A bulk donor with Rashba coupling, in an in-plane Zeeman field

In effective atomic units, H = ½p² + (σ_xp_y − σ_yp_x) − 0.05σ_x − 1/r, with Pauli matrices σ. Enclose E, the lowest level with even parity under x → −x combined with σ_x and even parity in z, in the 3D continuum.

Bounds, including intermediate ones, are rounded outwards (lower ones down, upper ones up). Gaps and percentages come from the printed numbers.

Without the attraction, H₀ has the lowest band ½p² − √((p_y − 0.05)² + p_x²). At its minimum the spin lies along the field, and the energy is E₀ = −1²/2 − 0.05 = −0.55. Below, a label (m, spin) stands for its normalized projection on the mirror sector, so that m = 0 with ↑ has the spinor (|↑⟩ + |↓⟩)/√2.

Absorbing the coupling into a matrix gauge field costs at most (1 + 1)/2, so the diamagnetic inequality gives E ≥ −0.5 − 1 − 0.05 = −1.55. Giving 0.245p² to the attraction puts its lowest level in this sector, n = 1, at −0.5/0.49. Then the band of H₀ − 0.245p² starts at −1²/1.02 − 0.05 ≥ −1.0304. Together, E ≥ −2.0509. From above, the trial function e^(−λr) with nℓ, m, spin = 1s, 0, ↑ has ⟨H⟩ = 0.5λ² − λ − 0.05, and λ = 1 gives E ≤ −0.55.

To prove E ≥ ε, show that H − ε has no negative eigenvalue. For a share t of the kinetic energy, write H − ε = [t(p² + λ²)/2 − 1/r] + W. The bracket is diagonal in the Sturmians, which are Coulomb functions with the common exponent λ and ⟨1/r⟩ = 1. Its entries are tλn − 1, with n = radial nodes + ℓ + 1, so only the first few are negative. If W ≥ 0, then W ≥ WP(PWP)⁻¹PW for any projector P (Aronszajn), and with P on a few Sturmians that leaves a finite matrix. For one function φ, with w = ⟨s, Wφ⟩ on each Sturmian s, the determinant changes sign, so that one negative eigenvalue is lifted, if ⟨φ, Wφ⟩ + Σw²/(tλn − 1) < 0. Sturmians left out of a table have w = 0.

Take t = 0.39, λ = 1.8 and ε = −1.54. Then the band of H₀ − 0.195p² starts at −1²/1.22 − 0.05 ≥ −0.86968. That is at least ε + tλ²/2 = −0.9082, so W ≥ 0. For the single Sturmian φ with nℓ, m, spin = 1s, 0, ↑,
  Wφ = [1.098/r − 0.08 + (σ_xp_y − σ_yp_x) − 0.05σ_x]φ.
The table has each operator's element between s and φ at λ = 1. By scaling, w is their sum with the weights −0.08/1.8 ≈ −0.044444, 1 and −0.05/1.8 ≈ −0.027778, plus 1.098 for s = φ.
s (nℓ, m, spin) | overlap | σ_xp_y − σ_yp_x | σ_x | w | tλn − 1 | w²/(tλn − 1)
1s, 0, ↑ | 1 | 0 | 1 | 1.026 | −0.298 | −3.532
2s, 0, ↑ | −√2/2 | 0 | −√2/2 | 0.05107 | 0.404 | 0.0065
2p, 1, ↓ | 0 | −1 | 0 | −1.000 | 0.404 | 2.475
The last column and ⟨φ, Wφ⟩ = 1.026 add up to −0.025 < 0. That lifts the bracket's only negative entry, so E ≥ −1.54.

A mixture φ = Σ c·s does better, at t = 0.39, λ = 1.5 and ε = −1.352. Then the band of H₀ − 0.195p² starts at −1²/1.22 − 0.05 ≥ −0.86968. That covers ε + tλ²/2 = −0.91325. With ⟨X⟩ for ⟨s, Xφ⟩ at λ = 1.5,
  w = ⟨s, Wφ⟩ = 0.915·n·c + 0.227⟨1⟩ + ⟨σ_xp_y − σ_yp_x⟩ − 0.05⟨σ_x⟩.
s (nℓ, m, spin) | c | ⟨1⟩ | ⟨σ_xp_y − σ_yp_x⟩ | ⟨σ_x⟩ | w | tλn − 1 | w²/(tλn − 1)
1s, 0, ↑ | 5 | 3.3333 | −2.0000 | 3.3333 | 3.1650 | −0.415 | −24.138
2s, 0, ↑ | 0 | −2.3570 | 0 | −2.3570 | −0.41719 | 0.17 | 1.0238
2p, 1, ↑ | 0 | 0 | 0 | 2.6667 | −0.13334 | 0.17 | 0.105
2p, 1, ↓ | 2 | 2.6667 | −5.0000 | 0 | −0.73466 | 0.17 | 3.1749
3s, 0, ↑ | 0 | 0 | 1.1547 | 0 | 1.1547 | 0.755 | 1.7660
3p, 1, ↑ | 0 | 0 | 0 | −1.33333 | 0.066667 | 0.755 | 0.00589
3p, 1, ↓ | 0 | −1.3333 | 0 | 0 | −0.30266 | 0.755 | 0.121
3d, 0, ↑ | 0 | 0 | −1.6330 | 0 | −1.6330 | 0.755 | 3.5320
Here Σ cw = 14.36 and the last column sums to −14.41. Their total is negative, so E ≥ −1.352.

Now P takes all Sturmians with n ≤ N. The upper bound is Rayleigh–Ritz's in the same shells, with its own λ, and both are checked in interval arithmetic.
N | functions | λ | t | lower | upper | gap/binding | seconds, given λ
1 | 1 | 1.7 | 0.42 | −1.52 | −0.55 | 1.4 | 0.009
2 | 4 | 1.6 | 0.37 | −1.329 | −1.159 | 0.24 | 0.009
3 | 10 | 1.6 | 0.35 | −1.273 | −1.232 | 0.058 | 0.009
5 | 35 | 1.6 | 0.345 | −1.25669 | −1.25535 | 0.0019 | 0.02
7 | 84 | 1.6 | 0.345 | −1.256198 | −1.256160 | 5.4e-5 | 0.03
10 | 220 | 1.6 | 0.34 | −1.25618425 | −1.25618409 | 2.3e-7 | 0.07
The binding energy obeys 0.70618409 ≤ E₀ − E ≤ 0.70618425, and relative gaps use its lower end. The earlier lower bounds fall short of the best upper one by 42% (diamagnetic inequality), 113% (shared kinetic energy), 40% (one-function projection) and 14% (mixture).

Perturbation theory from −1/2 adds −0.05 at first order, and −1 (ℓ = 1) at second order. Its total, −1.550, is below the best lower bound by 42% of the binding energy.

Keeping only the lowest angular momenta, at N = 7 and the same λ, with t searched afresh:
max ℓ | its weight in ψ at N = 10 (uncertified) | lower | upper
0 | 0.5886 | −1.51 | −0.54
1 | 0.3534 | −1.318 | −1.188
2 | 0.0460 | −1.269 | −1.241
3 | 0.0103 | −1.2583 | −1.2540
4 | 0.0014 | −1.25652 | −1.25576

The best Ritz function's moments (uncertified), with the first trial's in brackets, are ⟨1/r⟩ ≈ 1.20 (1.00), ⟨r⟩ ≈ 1.21 (1.50), ⟨σ_xp_y − σ_yp_x⟩ ≈ −1.25 (0) and ⟨σ_x⟩ ≈ 0.687 (1.00).

Other levels, bounded the same way:
sector | level | lower | upper | level − E ≥ | ≤
odd mirror parity, even in z | 1 | −1.19378 | −1.19372 | 0.06240 | 0.06247
even mirror parity, odd in z | 1 | −0.72925 | −0.72907 | 0.52693 | 0.52712
odd mirror parity, odd in z | 1 | −0.69112 | −0.69044 | 0.56506 | 0.56575

Varying the Zeeman field:
Zeeman field | E₀ | binding at least | at most
0 | −0.5 | 0.72324 | 0.72329
0.025 | −0.525 | 0.71433 | 0.71437
0.05 | −0.55 | 0.70618 | 0.70619
0.1 | −0.6 | 0.69169 | 0.69174
0.2 | −0.7 | 0.66850 | 0.66855